The magnetization curve of the spin-½ Heisenberg diamond chain with bonds between its nodes

Each cell n ∈ ℤ has spins aₙ, bₙ and cₙ of length ½ (ħ = 1), and

H = H₀ − h Sᶻ_total, with H₀ = Σₙ [aₙ·bₙ + aₙ·cₙ + bₙ·aₙ₊₁ + cₙ·aₙ₊₁ + 0.5 (bₙ·cₙ + aₙ·aₙ₊₁)].

Bound M, the ground state's Sᶻ per cell, for h ≥ 0.

Bounds on energies, M and h are rounded outwards (lower ones down, upper ones up). Widths come from the printed bounds.

Let e(h) be the ground-state energy per cell. At h = 1.75, the translates of

K = a₁·b₁ + a₁·c₁ + b₁·a₂ + c₁·a₂ + 0.5 b₁·c₁ + 0.5 a₁·a₂ − 0.875 aᶻ₁ − 0.875 aᶻ₂ − 1.75 bᶻ₁ − 1.75 cᶻ₁

add up to H. The sectors of K begin at 3.875 for total Sᶻ = −2 (1 state), 0.471 for −1 (4), −2.139 for 0 (6), −(17 + √305)/16 ≈ −2.15402 for 1 (4) and −1.375 for 2 (1). So e(1.75) ≥ −2.155.

Below, L ≤ e comes in the same way from clusters of up to ten spins, with the best added operator that cancels between translates. These are separate certificates, which are not printed, and L(1.75) = −2.11763 improves on the bound from K. A matrix-product state with ⟨H₀⟩ ≤ ε and magnetization m (both rounded safely) gives e ≤ U = ε − hm, rounded up. Reversing all spins shows that M ≥ 0 for h > 0. A ground state at h is a trial state at h′, so (h′ − h)M ≤ U(h) − L(h′), and the best h′ on each side gives the last column. A cluster certificate proves M = 1.5 for h > 3.001.

h | ε | m | U | L | proved M
0 | −1.2423 | 0.5 | −1.2423 | −1.2434 | within ±0.51
0.25 | −1.2423 | 0.5 | −1.3673 | −1.3677 | 0.4956 to 0.5003
0.5 | −1.2423 | 0.5 | −1.4923 | −1.49262 | 0.4984 to 0.5003
0.75 | −1.2423 | 0.5 | −1.6173 | −1.61759 | 0.4992 to 0.5004
1 | −1.2423 | 0.5 | −1.7423 | −1.74258 | 0.49946 to 0.50044
1.25 | −1.2423 | 0.5 | −1.8673 | −1.86758 | 0.4996 to 0.5007
1.5 | −1.2423 | 0.5 | −1.9923 | −1.99259 | 0.4996 to 0.5014
1.75 | −1.2423 | 0.5 | −2.1173 | −2.11763 | 0.49 to 0.69
2 | −0.687 | 0.7971 | −2.2812 | −2.2888 | 0.65 to 0.90
2.25 | −0.3289 | 0.9651 | −2.5003 | −2.506 | 0.84 to 1.00
2.5 | −0.2499 | 1 | −2.7499 | −2.7526 | 0.975 to 1.001
2.75 | −0.24999 | 1 | −2.99999 | −3.00085 | 0.989 to 1.001
3 | −0.24999 | 1 | −3.24999 | −3.25001 | 0.99 to 1.5
3.25 | 1.25 | 1.5 | −3.625 | −3.625 | 1.5

The trial energy −1.2423 − 0.5h exceeds L(0.25) by at most 0.0004 and L(1.75) by at most 0.00033, so 0.5 − 0.0004/(h − 0.25) ≤ M ≤ 0.5 + 0.00033/(1.75 − h) in between. For 0.4375 ≤ h ≤ 1.3125, this keeps M within 0.4978 to 0.5008, where 1/2 is 1/3 of saturation. The trial state at h = 0 has, averaged over n, ⟨aᶻₙ⟩ = −0.271, ⟨bᶻₙ⟩ = 0.386, ⟨cᶻₙ⟩ = 0.386, ⟨aₙ·bₙ⟩ = −0.362, ⟨aₙ·cₙ⟩ = −0.362, ⟨bₙ·aₙ₊₁⟩ = −0.362, ⟨cₙ·aₙ₊₁⟩ = −0.362, ⟨bₙ·cₙ⟩ = 0.250 and ⟨aₙ·aₙ₊₁⟩ = 0.163.

The trial energy −0.24999 − h exceeds L(2.25) by at most 0.00601 and L(3) by at most 0.00002, so 1 − 0.00601/(h − 2.25) ≤ M ≤ 1 + 0.00002/(3 − h) in between. For 2.625 ≤ h ≤ 2.875, this keeps M within 0.983 to 1.001, where 1 is 2/3 of saturation. The trial state at h = 2.75 has, averaged over n, ⟨aᶻₙ⟩ = 0.100, ⟨bᶻₙ⟩ = 0.450, ⟨cᶻₙ⟩ = 0.450, ⟨aₙ·bₙ⟩ = −0.075, ⟨aₙ·cₙ⟩ = −0.075, ⟨bₙ·aₙ₊₁⟩ = −0.075, ⟨cₙ·aₙ₊₁⟩ = −0.075, ⟨bₙ·cₙ⟩ = 0.250 and ⟨aₙ·aₙ₊₁⟩ = −0.150.

At h = 1, the rows 0.25 and 1.75 give (−1.3677 + 1.7423)/0.75 ≤ M ≤ (−1.7423 + 2.11763)/0.75. That interval depends on the cluster (a run of sites in the order a₁, b₁, c₁, a₂, …) as follows.

best of up to three clusters of each length, by the sum of both L | L(0.25) | L(1.75) | M(1) | width, as a part of saturation | time
a₁…a₂ | −1.761 | −2.155 | 0 to 0.56 | 37% | 0.09 s
a₁…b₂ | −1.635 | −2.145 | 0.14 to 0.54 | 27% | 0.1 s
a₁…c₂ | −1.38 | −2.134 | 0.483 to 0.523 | 2.7% | 0.2 s
a₁…a₃ | −1.378 | −2.1223 | 0.485 to 0.507 | 1.5% | 0.3 s
a₁…b₃ | −1.3735 | −2.1196 | 0.491 to 0.504 | 0.87% | 0.7 s
a₁…c₃ | −1.3687 | −2.1187 | 0.4981 to 0.5019 | 0.25% | 2 s
first table (up to 10 spins) | −1.3677 | −2.11763 | 0.49946 to 0.50044 | 0.065% | 14 s

The rounded table can't prove an exactly flat plateau, but it limits how wide one can be. A state of magnetization M has ⟨H₀⟩ ≥ L + hM for every row of the first table. To be a ground state it must lie at or below every trial energy, which is possible only between the fields listed here for chosen values of M, and in any case not beyond the saturation bound 3.001.

M | ⟨H₀⟩ ≥ | lowest h | highest h
0 | −1.2434 | 0 | (−1.2423 + 1.2434)/0.5 ≤ 0.01
1/2 | −1.24258 | 0 | (−0.687 + 1.24258)/(0.7971 − 0.5) ≤ 1.88
1 | −0.25001 | (−0.25001 + 0.3289)/(1 − 0.9651) ≥ 2.26 | (1.25 + 0.25001)/(1.5 − 1) ≤ 3.01